Sums of squares for the gap of a qutrit chain with a matrix-product ground state

On an infinite chain with the states |0⟩, |1⟩, |2⟩, Ω has amplitudes ⋯A(s₁)A(s₂)⋯, where
A(0) = [[0,2,0], [0,0,0], [0,0,0]]
A(1) = [[0,0,2], [0,0,−1], [0,2,0]]
A(2) = [[1,0,0], [2,0,0], [0,0,0]]
In H = Σhᵢ, each h projects 3 adjacent sites on the kernel of their density matrix in Ω. Bound the bulk gap Δ.

All bounds are rounded outwards (lower ones down, upper ones up). The percentage width comes from the printed bounds.

The entries of A(s₁)A(s₂)A(s₃) give the 3-site states that occur in Ω:
(1,1): 4|022⟩ + 8|112⟩ + 4|202⟩ + |222⟩
(1,2): −4|011⟩ + 8|020⟩ + 4|211⟩ + 2|220⟩
(1,3): 8|021⟩ − 4|111⟩ − 2|201⟩ + 2|221⟩
(2,1): −4|112⟩ + 8|202⟩ + 2|222⟩
(2,2): 8|211⟩ + 4|220⟩
(2,3): 2|111⟩ − 4|201⟩ + 4|221⟩
(3,1): 4|122⟩
(3,2): −4|111⟩ + 8|120⟩
(3,3): 8|121⟩
They span 9 of 27 dimensions. Products of length 3 span all 3×3 matrices and 4 sites have exactly 9 zero-energy states. So on any longer stretch those differ only by their end indices, and Ω is the infinite chain's only one. The range of h, split into the parts P that it does not mix, is the orthogonal complement, spanned by these orthogonal vectors (squared norms in brackets):
P₁: φ₁ = |000⟩ (1); φ₂ = |001⟩ (1); φ₃ = |002⟩ (1); φ₄ = |010⟩ (1); φ₅ = |012⟩ (1); φ₆ = |100⟩ (1); φ₇ = |101⟩ (1); φ₈ = |102⟩ (1); φ₉ = |110⟩ (1); φ₁₀ = |200⟩ (1); φ₁₁ = |210⟩ (1); φ₁₂ = |212⟩ (1)
P₂: φ₁₃ = 2|011⟩ + |020⟩ (5)
P₃: φ₁₄ = |201⟩ + |221⟩ (2); φ₁₅ = 5|021⟩ + 8|111⟩ + 4|120⟩ + 2|201⟩ − 2|221⟩ (113)
P₄: φ₁₆ = |202⟩ − 4|222⟩ (17); φ₁₇ = 85|022⟩ − 34|112⟩ − 16|202⟩ − 4|222⟩ (8653)
P₅: φ₁₈ = |211⟩ − 2|220⟩ (5)

The transfer map E(X) = ΣA(s)XA(s)ᵀ is [[1,0,0,4,4], [2,0,0,0,−2], [2,0,0,0,−2], [4,0,0,0,1], [0,0,0,4,0]] on X₁₁,X₁₂,X₂₁,X₂₂,X₃₃ and [[0,0,0,4], [0,0,0,−2], [0,4,0,0], [0,−2,0,0]] on X₁₃,X₂₃,X₃₁,X₃₂. From (x + 2)x⁴(x − 2)(x − 6)(x² + 5x + 10) = 0 its top eigenvalue is λ = 6, with left eigenvector L = diag(8, 10, 7) and right R = [[12,2,0], [2,9,0], [0,0,6]]. The next in modulus is 3.16e^(±0.79πi), so the correlation length is 1.56.

Upper bound. Superpose, with phases zˣ = e^(ikx), the states in which site x has B in place of A, where B(0) = 3e₁₂, B(1) = 2e₃₂, B(2) = 0 in matrix units eᵢⱼ. A term of H feels only the copies with B under it, and each φ with N ≠ 0 contributes:
φ | N = ⟨φ|BAA + zABA + z²AAB⟩ | tr(N†LNR)/‖φ‖²
φ₁₃ | 4z²e₁₂ | 1152/5
φ₁₄ | −3ze₁₃ − 6ze₂₃ | 1296
φ₁₅ | (60−38z)e₁₃ + 4ze₂₃ + 16z²e₃₂ | 2293.8 − 1937.0 cos k
φ₁₆ | 6ze₁₁ + 12ze₂₁ | 20736/17
φ₁₇ | (510−368z)e₁₁ − 56ze₂₁ | 4431.6 − 4164.4 cos k
φ₁₈ | −2z²e₁₂ − 4z²e₂₂ | 1728/5
The sum 9817 − 6101 cos k, over λ³tr(LR) = 49248, is the energy per site: 0.3232 at k = π. Less their component 1/2 along Ω, copies 0,1,2,3 sites apart overlap by 31/76, −1/4, 5/36, −5/108, and the Fourier sum of all overlaps is the squared norm per site, 371/304. So Δ ≤ 0.265. The single mode Σₓe^(ikx)(Oₓ − ⟨O⟩)Ω with O = |0⟩⟨0| and k = π gives 0.333. Optimizing B on 1, 2, 3, 4 sites (18, 54, 162, 486 parameters, 2 s) gives Δ ≤ 0.200, 0.183, 0.176, 0.174 at k = 19π/24, 13π/16, 13π/16, 13π/16.

Lower bounds. Let εₘ be the least nonzero level of m consecutive terms with open ends. Terms more than 2 apart commute, so their products are ≥ 0, and ‖h‖ ≤ 1. Squaring the block and adding its translates, as Knabe did, then gives Δ ≥ (mεₘ − 2²)/(m − 2), which no length below makes positive. More flexibly, a semidefinite program makes Σᵢⱼhᵢhⱼ/(m − |i − j|) − γΣhᵢ/m + Y⊗1 − 1⊗Y ≥ 0 on the block, where Y acts on the excited states of m − 1 terms, within each class of strings that they connect. Over all translates Y cancels and only distant products are missing, so H² ≥ γH and Δ ≥ γ.
m | largest matrix | εₘ ≥ | unknowns in Y | γ | seconds
3 | 33 | 0.1131 | 186 | fails (≈ −0.16) | 0.2
4 | 81 | 0.1278 | 1548 | 0.0978 | 3
5 | 241 | 0.1406 | – | not run | 0.2

What mattered at m = 4. Each version of that inequality is limited by a worst block state (uncertified), whose products at distance 0, 1, … add up to about the best γ, in units of its energy. With Y = 0 it has 1, 27, 25, 47% of its energy on successive terms, whereas Y forces equal shares.
version | % of its energy in the leading parts of h | products by distance | γ
Y = 0 | P₄: 73, P₅: 24, P₃: 3, the rest: <1 | 1.000, −0.478, −0.879, 0.029 | none
no products beyond distance 2 | P₄: 45, P₃: 32, P₅: 14, P₂: 7, the rest: 2 | 1.000, −0.576, −0.466 | none
full | P₄: 45, P₃: 33, P₅: 14, P₂: 7, the rest: 1 | 1.0000, −0.5637, −0.3895, 0.0511 | 0.0978
The best trial state puts 2, 7, 34, 43, 14% of its energy in P₁, P₂, P₃, P₄, P₅.

So 0.0978 ≤ Δ ≤ 0.174, a width of 44% of the upper bound. A ring of 9 sites has gap 0.191 (uncertified), but these bounds are for the infinite chain.